Band minimum with Raman-type spin–orbit coupling, in an oblique lattice with plane group p1

A spin-½ particle in the infinite plane has H = p² + 0.3 p₁σy + 0.05 σz + V, where p₁ and p₂ are the components of −i∇ along ∇x and across it (on the side of ∇y), and

V = 0.3 C₁ + 0.2 C₂ − 0.2 C₃
C₁ = sin x
C₂ = sin y
C₃ = sin(x + y)

The coordinates are the phases bᵢ·r of the cell's reciprocal basis, so ∇² = ∂x² + 0.5∂x∂y + 1.25∂y², with energies in units of ħ²b₁²/2m. Reciprocal vectors G = (h, j) have integer entries, and |G|² = h² + 0.5hj + 1.25j². Bound its least energy E₁ over all Bloch vectors. Γ is the point k = 0.

Bounds are rounded outwards (lower ones down, upper ones up), and squared distances are rounded up. Percentages come from the printed numbers.

Term by term V ≥ −(0.3×1 + 0.2×1 + 0.2×1) = −0.7, and subdividing the cell proves V ≥ v = −0.61. First bound E₀, the least energy of p² + V, whose eigenfunction is positive and so fully symmetric.

function | t = p² | mean square
f₁ = 1 | 0 | 1
f₂ = sin x | 1 | 1/2
f₃ = cos y | 1.25 | 1/2
f₄ = sin y | 1.25 | 1/2
f₅ = cos(x − y) | 1.75 | 1/2
f₆ = cos(x + y) | 2.75 | 1/2
f₇ = sin(x + y) | 2.75 | 1/2
f₈ = cos 2x | 4 | 1/2
f₉ = cos(2x + y) | 6.25 | 1/2

C₁f₁ = f₂
C₂f₁ = f₄
C₃f₁ = f₇
Vf₁ = 0.3 f₂ + 0.2 f₄ − 0.2 f₇
C₁f₂ = (1/2) f₁ − (1/2) f₈
C₂f₂ = (1/2) f₅ − (1/2) f₆
C₃f₂ = (1/2) f₃ − (1/2) f₉
Vf₂ = 0.15 f₁ − 0.1 f₃ + 0.1 f₅ − 0.1 f₆ − 0.15 f₈ + 0.1 f₉

Orthogonal to f₁ and f₂, p² + V ≥ t + v ≥ 1 − 0.61 = 0.39. So E = −0.08 is a lower bound if the Schur complement of p² + V − E on f₁ and f₂ is nonnegative. Each other function lowers that by at most the product of its couplings over t + v − E, which leaves [[a, b], [b, c]], with
a = 0.08 − 0.02/0.72 − 0.02/2.22 ≥ 0.0432
c = 0.54 − 0.005/0.72 − 0.005/1.22 − 0.005/2.22 − 0.01125/3.47 − 0.005/5.72 ≥ 0.5225
b = 0.15
As a > 0 and ac ≥ b², E₀ ≥ −0.08. From above, f₁ + u f₂ has energy (0.3 u + 0.5 u²)/(1 + 0.5 u²), and u = −0.29 gives E₀ ≤ −0.043. More functions give −0.06695 ≤ E₀ ≤ −0.06694.

Without V the least energy is min [p² − √(0.09 p² + 0.0025)] = −0.05, so E₁ ≥ −0.6600. Multiplying the minimizing spinor plane wave by that eigenfunction gives E₁ ≤ E₀ − 0.05 ≤ −0.1169. Completing squares, H = (p₁ + 0.15σy)² + p₂² − 0.0225 + 0.05σz + V. A gauge field, even a matrix one, can't bring the kinetic energy below that of the spinor's modulus, so this diamagnetic inequality gives E₁ ≥ E₀ − 0.0225 − 0.05 ≥ −0.1395. Or give a share s of p² to the spin terms and the rest to V, and add the two parts' least energies. These rows include the best of s = 0.1, 0.2, …, 0.9:

s | spin part ≥ | lattice part ≥ | E₁ ≥
0.2 | −0.1181 | −0.0829 | −0.2010
0.4 | −0.0674 | −0.1081 | −0.1755
0.6 | −0.0542 | −0.1531 | −0.2073

The zone is a polygon with corners (23/38, −8/19), (15/38, 8/19), (15/38, −11/19), (−15/38, 11/19), (−15/38, −8/19) and (−23/38, 8/19). Keep 82 spinor waves, and use H ≥ p² − 0.3 |p| − 0.66 on the rest, with |p| ≥ |G| − max |k|, in a Schur complement at energy 0.5, to get a lower matrix. Cut the domain into cells, and let μ be the lower matrix's least eigenvalue at k, which is at most the lowest band there. For any point c, μ − |k − c|² is concave in k, so its least value at the corners bounds the whole cell. With rounded entries, eight triangles give E₁ ≥ −0.1730:

corners | μ there | c | squared distance to c | least difference
(0, 0), (−15/38, −8/19), (−23/38, 8/19) | −0.1206, 0.1325, 0.1325 | (−0.21, 0) | 0.0441, 0.2947, 0.2947 | −0.1647
(0, 0), (−15/38, 11/19), (−23/38, 8/19) | −0.1206, 0.1325, 0.1325 | (−0.12, 0.12) | 0.0252, 0.2758, 0.2758 | −0.1458
(2/19, 3/38), (−15/38, 11/19), (0, 0) | −0.1102, 0.1325, −0.1206 | (−0.08, 0.13) | 0.0329, 0.2804, 0.0224 | −0.1479
(2/19, 3/38), (15/38, 8/19), (−15/38, 11/19) | −0.1102, 0.1325, 0.1325 | (0, 0.19) | 0.0207, 0.2682, 0.2682 | −0.1357
(23/38, −8/19), (−15/38, −8/19), (0, 0) | 0.1325, 0.1325, −0.1206 | (0.05, −0.21) | 0.3055, 0.3005, 0.0524 | −0.1730
(23/38, −8/19), (2/19, 3/38), (0, 0) | 0.1325, −0.1102, −0.1206 | (0.14, −0.09) | 0.2765, 0.0340, 0.0235 | −0.1442
(23/38, −8/19), (15/38, −11/19), (−15/38, −8/19) | 0.1325, 0.1325, 0.1325 | (0.11, −0.42) | 0.2451, 0.0901, 0.2551 | −0.1226
(23/38, −8/19), (15/38, 8/19), (2/19, 3/38) | 0.1325, 0.1325, −0.1102 | (0.26, 0) | 0.2682, 0.2682, 0.0257 | −0.1359

Ritz's value at Γ gives E₁ ≤ −0.120590. The slack is the distance to the best upper bound, as a share of E₀ − E₁ ≈ 0.0537. Now bisect the worst cell repeatedly, each half keeping its parent's bound if that is better. Here the corner values and distances aren't rounded.

method | E₁ ≥ | slack | time
diamagnetic | −0.1395 | 35% | –
sharing, s = 0.4 | −0.1755 | 102% | –
four triangles | −0.3281 | 386% | 25 ms
eight triangles | −0.1717 | 95% | 68 ms
30 triangles | −0.1257 | 9.5% | 0.3 s
120 triangles | −0.120598 | 0.015% | 1.2 s

So −0.120598 ≤ E₁ ≤ −0.120590. The spin terms gain between 1.07 and 1.08 times what they do without V. At other couplings:

spin–orbit terms times | E₀ − E₁ | without V | a near-best k
0.5 | [0.0508, 0.0509] | 0.0500 | (0, 0)
1 | [0.0536, 0.0537] | 0.0500 | (0, 0)
1.5 | [0.0665, 0.0666] | 0.0630 | (−0.19, 0)